Quantum Max Cut on a polyhedron of 5 triangles, 3 quadrilaterals and 3 pentagons

On 12 qubits, hᵢⱼ = (1 − SWAPᵢⱼ)/2 projects on a singlet. Bound the top eigenvalue λ of Σ hᵢⱼ over the 21 edges 1–2, 1–3, 1–10, 2–3, 2–8, 3–4, 3–5, 4–5, 4–11, 4–12, 5–6, 5–7, 6–7, 6–9, 7–8, 8–9, 8–10, 9–10, 9–12, 10–11, 11–12.

Bounds are rounded outwards (lower ones down, upper ones up). Percentages come from the printed bounds, and the share of λ that the matching achieves is rounded down.

Any state's score bounds λ from below. A maximum cut, {1,3,5,6,8,11,12} | {2,4,7,9,10}, misses 1–3, 3–5, 5–6, 9–10, 11–12, and scores 16/2 as a product state. Singlets on the matching 1–3, 2–8, 4–12, 5–7, 6–9, 10–11 leave 1/4 on the other edges, and score 6 + 15/4 = 9.75.

From above, a star of d edges has Σh ≤ (d+1)/2, so the positive parts of 2⟨h⟩ − 1 form a fractional matching. Its dual, yᵢ + yⱼ ≥ 1 with y = 1/2 on every vertex, gives λ ≤ (21 + 6)/2 = 13.5.

Squares of Hermitian operators are nonnegative, and expand by h² = h and {hᵢⱼ, hᵢₖ} = (hᵢⱼ + hᵢₖ − hⱼₖ)/2. Images are under the 6 symmetries generated by (1 2)(4 5)(6 12)(7 11)(8 10) and (1 11)(2 12)(3 4)(6 7)(8 9).
  (9 − 5(h₁,₁₀ + h₁₀,₁₁) − 2(h₈,₁₀ + h₉,₁₀))² = 81 − 42.5(h₁,₁₀ + h₁₀,₁₁) − 20(h₈,₁₀ + h₉,₁₀) − 5(h₁,₈ + h₁,₉ + h₈,₁₁ + h₉,₁₁) − 12.5h₁,₁₁ − 2h₈,₉, weight 1, 3 images
  (3 − 2(h₁,₂ + h₁,₃ + h₂,₃))² = 9 − 6(h₁,₂ + h₁,₃ + h₂,₃), weight 7, 3 images
  (3 − 2(h₃,₄ + h₃,₅ + h₄,₅))² = 9 − 6(h₃,₄ + h₃,₅ + h₄,₅), weight 7
The weighted sum is ≥ 0, with constant 3×81 + 3×7×9 + 7×9 = 495. Dropping non-edges, each coefficient of −h should reach 42:
  1–2, 6–7, 11–12: 7×6 = 42
  1–3, 2–3, 4–11, 4–12, 5–6, 5–7: 7×6 = 42
  1–10, 2–8, 6–9, 7–8, 9–12, 10–11: 42.5
  3–4, 3–5, 4–5: 7×6 = 42
  8–9, 8–10, 9–10: 2 + 2×20 = 42
So λ ≤ 495/42 < 11.7858.

Diagonalization certifies 11.04919 ≤ λ ≤ 11.04920. Measured from the lower end, the stars are 22% off and these squares 6.7%. At level k of a hierarchy, a semidefinite program finds the best sum of squares of degree-k polynomials in Paulis or swaps:
  Pauli level 1 (14 moments): λ ≤ 15.3751, 39% off
  swap level 1 (279 moments, 0.1 s): λ ≤ 11.4008, 3.2% off
  Pauli level 2 (279 moments, 0.4 s): λ ≤ 11.2298, 1.6% off
  swap level 1 plus products of two edges (1442 moments, 5 s): λ ≤ 11.04936, 0.0015% off

Uncertified ⟨h⟩ at swap level 1 (in brackets, the top eigenstate), for one edge of each symmetry class: 0.50 (0.49) on 1–2, 0.49 (0.46) on 1–3, 0.70 (0.69) on 1–10, 0.50 (0.48) on 3–4, 0.42 (0.41) on 8–9. The relaxation puts 12.003 on the 36 pairs within {1,2,6…12}, where a total spin ≥ 1/2 allows (9 − 1)(9 + 3)/8 = 12. That constraint alone gains almost nothing.

Total spin 6 scores 0. For each lower total spin S, the top eigenvalue, and its bound from swap level 1 with ⟨hS²⟩ = S(S+1)⟨h⟩ imposed:
  S = 5, irrep [11,1], dimension 12 − 1 = 11: 3; bound 3.234
  S = 4, irrep [10,2], dimension 66 − 12 = 54: 5.724; bound 6.191
  S = 3, irrep [9,3], dimension 220 − 66 = 154: 7.919; bound 8.474
  S = 2, irrep [8,4], dimension 495 − 220 = 275: 9.615; bound 10.107
  S = 1, irrep [7,5], dimension 792 − 495 = 297: 10.634; bound 11.172
  S = 0, irrep [6,6], dimension 924 − 792 = 132: 11.049; bound 11.390
Only S = 0 and 1 have bounds reaching λ.

By the printed squares alone, the matching achieves 9.75/11.7858 ≥ 82.7% of λ.